TM gap above band 4 of a square photonic crystal of round rods, with plane group p4

Light in the plane of an infinite crystal obeys −∇²E = (2πν)² εE, for the field perpendicular to the plane, where ν is 1 over the vacuum wavelength. The cell is spanned by perpendicular vectors of length 1. With centres in fractional coordinates, ε = 12 in discs of radius 0.09 centred at (0.2, 0.65), (0.35, 0.2), (0.65, 0.8) and (0.8, 0.35); ε = 12 in a disc of radius 0.06 centred at (1/2, 1/2); and ε = 2 elsewhere. Bound max ν₄(k) and min ν₅(k) over the Brillouin zone.

Bounds, including that on |k|, are rounded outwards (lower ones down, upper ones up). So are the percentages that bound gap/midgap, which come from the printed bounds on ν.

Wave vectors are listed in the reciprocal basis, so exp(2πi G·r) is periodic for integers G = (h, j), and |G|² = h² + j². The discs fill f = 4×π×0.09² ≈ 0.1018 and π×0.06² ≈ 0.01131 of the cell. So ε has mean 3.131 and Fourier coefficients 10 × Σ f F S, where F = 2J₁(x)/x at x = 2π|G| × radius, and S is the mean of exp(−2πi G·r) over the centres. These are the first few, with each entry calculated from unrounded values:

G | G² | x | F | S | coefficient
(1, 0) | 1 | 0.57, 0.38 | 0.961, 0.982 | −0.139, −1 | −0.247
(1, 1) | 2 | 0.80, 0.53 | 0.922, 0.965 | −0.182, 1 | −0.061
(2, 0) | 4 | 1.13, 0.75 | 0.848, 0.931 | −0.559, 1 | −0.378
(2, 1) | 5 | 1.26, 0.84 | 0.813, 0.914 | 0.880, −1 | 0.625
(1, 2) | 5 | 1.26, 0.84 | 0.813, 0.914 | −0.5, −1 | −0.517
(2, 2) | 8 | 1.60, 1.07 | 0.713, 0.864 | 0.25, 1 | 0.279
(3, 0) | 9 | 1.70, 1.13 | 0.681, 0.848 | 0.071, −1 | −0.047

Write [g] for a function's matrix in the kept plane waves. Ritz's method, with [ε], gives upper bounds. By Cauchy–Schwarz, multiplication by a positive g is at least the operator that is [1/g]⁻¹ on those waves and 0 on the rest. Apply that to g = c − ε, with a constant c > 12. The omitted waves then decouple and see ε = c. So replacing [ε] by c − [1/g]⁻¹ gives lower bounds, so long as each omitted wave has |k + G|² ≥ cν².

Symmetry and time reversal leave 1/4 of the zone, a triangle with corners Γ = (0, 0), M = (1/2, 1/2) and M′ = (1/2, −1/2). There |k| ≤ 0.708, so c = (least omitted |G| − 0.708)²/0.75², rounded down, serves up to ν = 0.75. Where a coarse search puts the edges:

waves | next G² | c | ν₄ at (1/8, 1/8) | ν₅ at Γ | time
13 | 5 | 4.15 | ≤ 0.566, no lower bound | ≤ 0.616, no lower bound | 3 ms
45 | 16 | 19.2 | [0.504, 0.540] | [0.554, 0.609] | 9 ms
137 | 45 | 64 | [0.5314, 0.5351] | [0.5973, 0.6021] | 42 ms
349 | 113 | 175 | [0.53404, 0.53482] | [0.60028, 0.60118] | 0.3 s

With 349 waves, the symmetry points and corners have:

k | vacuum ν² | ν₄ | ν₅
Γ | 0, 1 (×4) | [0.516, 0.518] | [0.600, 0.602]
X = (1/2, 0) | 1/4 (×2), 5/4 (×4) | [0.527, 0.529] | [0.655, 0.658]
M | 1/2 (×4), 5/2 (×8) | [0.420, 0.421] | [0.702, 0.704]

The quadratic form is convex in k. So on a triangle, the top Ritz value in the centre's four lowest states is greatest at a corner, and bounds ν₄ from above. Five triangles give ν₄ ≤ 0.5725:

corners | its ν there
Γ, (1/4, 1/4), (1/2, 0) | 0.5505, 0.5469, 0.5452
Γ, (1/2, 0), (1/4, −1/4) | 0.5475, 0.5580, 0.5468
(1/4, −1/4), (1/2, −1/4), M′ | 0.5437, 0.4928, 0.4268
(1/4, −1/4), (1/2, 0), (1/2, −1/4) | 0.5309, 0.5581, 0.4962
(1/4, 1/4), M, (1/2, 0) | 0.5352, 0.4395, 0.5725

For ν₅, take the lower-bound form, replace it by its tangent in k at the centre, and add a large penalty, of rank four, on its own four lowest states there. The least eigenvalue is then at most ν₅², and concave in k, so it's least at a corner. Five triangles give ν₅ ≥ 0.5602:

corners | its ν there
Γ, (1/4, 1/4), (1/4, 0) | 0.5750, 0.6496, 0.6241
Γ, (1/2, 0), (1/4, −1/4) | 0.5602, 0.6405, 0.6498
(1/4, −1/4), (1/2, 0), M′ | 0.6571, 0.6223, 0.6890
(1/4, 0), (1/4, 1/4), (1/2, 0) | 0.6268, 0.6460, 0.6387
(1/4, 1/4), M, (1/2, 0) | 0.6568, 0.6903, 0.6152

Now bisect the worst cell repeatedly, each half keeping its parent's bound if that is better.

triangles | max ν₄ ≤ | min ν₅ ≥ | gap/midgap ≥ | time
1 + 1 | 0.6415 | 0.5200 | not proved | 0.1 s
5 + 5 | 0.5725 | 0.5602 | not proved | 0.6 s
20 + 20 | 0.5412 | 0.5999 | 10.2% | 2.4 s
80 + 80 | 0.5370 | 0.6002 | 11.1% | 9.6 s
240 + 80 | 0.5368 | 0.6002 | 11.1% | 14 s

So 0.5368 < ν < 0.6002 has no TM mode. Conversely ν₄ ≥ 0.5359 at (5/32, −5/32) and ν₅ ≤ 0.60118 at Γ, which encloses both edges and limits the ratio to 11.5%. Before rounding, the cutoff's uncertainty in those two levels makes up 95% of the enclosures' combined width. Those two Ritz states hold 78% and 40% of their electric energy where ε = 12.

TE modes fill this gap: band 4 runs from below 0.463 at M to above 0.682 at X = (1/2, 0).

With 145 waves and other sizes:

radius | max ν₄ | min ν₅
0.075, 0.045 | [0.577, 0.586] | [0.638, 0.645]
0.085, 0.055 | [0.544, 0.553] | [0.610, 0.617]
0.095, 0.065 | [0.516, 0.524] | [0.580, 0.587]
0.105, 0.075 | [0.492, 0.500] | [0.550, 0.557]

Raising ε anywhere lowers every frequency, so 0.553 < ν < 0.58 stays free of TM modes even if each radius errs independently by up to 0.005.